O(3) quantum rotors on the nbo net

Each site of the infinite nbo net (the face and edge centres of a cubic lattice, with square-planar bonds) has a unit vector n with 3 components, whose squared angular momentum L² has levels l(l + 1). A site has 4 neighbours.
H = ½ Σ L_i² − (1/3) Σ_⟨ij⟩ n_i·n_j.
Bound the ground-state energy per site, e.

Bounds are rounded outwards (lower ones down, upper ones up). Gaps come from the printed bounds.

Write the coupling as −(2/3)n·γn, where the matrix γ has 1/4 on bonds. Then −1 ≤ γ ≤ 1, and dropping L² gives e ≥ −2/3. Next give each bond the share |γ_ij| of its ends' kinetic energy. Its ground state is rotation invariant, and there it is |γ_ij| times the pendulum L² − (4/3) cos θ, with cos θ = n_i·n_j, which is tridiagonal on the zonal harmonics C_l, since cos θ C_l = ((l + 1)C_(l+1) + l C_(l−1))/(2l + 1). Its off-diagonal entries are negative, so putting any positive numbers in place of the C_l bounds it by the least ratio of a row's value to its C_l. Successive ratios C_l/C_(l−1) = 0.203, 0.0856, 0.0497, 1, 1, … give at least −0.271. The shares add up to ½ per site, so e ≥ −0.136.

Completing a square gives L_i² ≥ div F_i − F_i² for any tangent field F_i. For a matrix B = b(γ), let F_i be the part of (Bn)_i tangent to the sphere, and s = n_i·(Bn)_i. Then L_i² ≥ 2(B_ii − s) + s² − (Bn)_i², and s² − 2s ≥ −1. What is left of H is a quadratic form in unit vectors, which its extreme eigenvalue bounds, so
e ≥ tr b − 1/2 − ½ max(b² + (4/3)γ),
with the trace taken per site and the maximum over −1 ≤ γ ≤ 1. Closed walks give tr γ² = 4/4² = 1/4, tr γ⁴ = 28/4⁴ and tr γ⁶ = 248/4⁶, while tr γ = tr γ³ = tr γ⁵ = 0.
b = 1.237 − 0.539γ has tr b = 1.237 and b² + (4/3)γ = 1.530169 − (229/1500000)γ + 0.290521γ² ≤ 1.8209, so e ≥ −0.174.
b = 1.243 − 0.579γ − 0.188γ² has tr b = 1.196 and b² + (4/3)γ = 1.545049 − (159091/1500000)γ − 0.132127γ² + 0.217704γ³ + 0.035344γ⁴ ≤ 1.5601, so e ≥ −0.085.
b = 1.223 − 0.545γ − 0.181γ² − 0.094γ³ has tr b = 1.17775 and b² + (4/3)γ = 1.495729 + (79/300000)γ − 0.145701γ² − 0.032634γ³ + 0.135221γ⁴ + 0.034028γ⁵ + 0.008836γ⁶ ≤ 1.4958, so e ≥ −0.071.
The spherical model's b = √(4/3 + 0.0135 − (4/3)γ) has tr b ≥ 1.1175 by Gauss quadrature, so e ≥ −0.056.

From above, independent rotors with |ψ|² = exp(κ cos θ) have ⟨cos θ⟩ = m(κ) = coth κ − 1/κ and energy ¼κm − (2/3)m². No κ that was tried goes below 0. Let h = (4/3)γn. The Jastrow state |ψ|² = exp(½β Σ n·h) has, by parts, the energy (¼β − ½)⟨n·h⟩. Take β = 0.92. Given the neighbours, n·h has the mean |h|m(β|h|). As m(x)/x falls, |h| ≤ 4/3, and ⟨h²⟩ ≥ 4/9 by Griffiths' inequality, ⟨n·h⟩ ≥ (1/3)m(92/75) ≥ 0.1243, and e ≤ −0.033.

The table collects the lower bounds, by the degree of b. Gaps to −0.033 are relative to the best trial state's |e|, 0.033.
method | e ≥ | gap | seconds
single bonds | −0.136 | 312% | –
degree 1 | −0.174 | 427% | 0.004
degree 2 | −0.085 | 158% | 0.007
degree 3 | −0.071 | 115% | 0.007
degree 5 | −0.059 | 79% | 0.01
degree 8 | −0.057 | 73% | 0.04
square root | −0.056 | 70% | 0.1
So −0.056 ≤ e ≤ −0.033. Second-order perturbation theory gives −(2 × 1/9)/6 ≈ −0.037, which isn't excluded. Spin waves give −2/3 + 1.111 ≈ 0.44, above a trial state.

With the coupling scaled, and the better lower bound's gap relative to the size of the upper bound:
factor | e ≥ (bonds) | e ≥ (square root) | e ≤ | state | gap
1/8 | −0.002318 | −0.000869 | −0.000577 | Jastrow | 51%
1/4 | −0.00920 | −0.00348 | −0.00229 | Jastrow | 52%
1/2 | −0.0364 | −0.0139 | −0.0090 | Jastrow | 54%
2 | −0.453 | −0.263 | −0.120 | product | 119%
4 | −1.299 | −0.946 | −0.752 | product | 26%
16 | −7.660 | −6.724 | −6.430 | product | 4.6%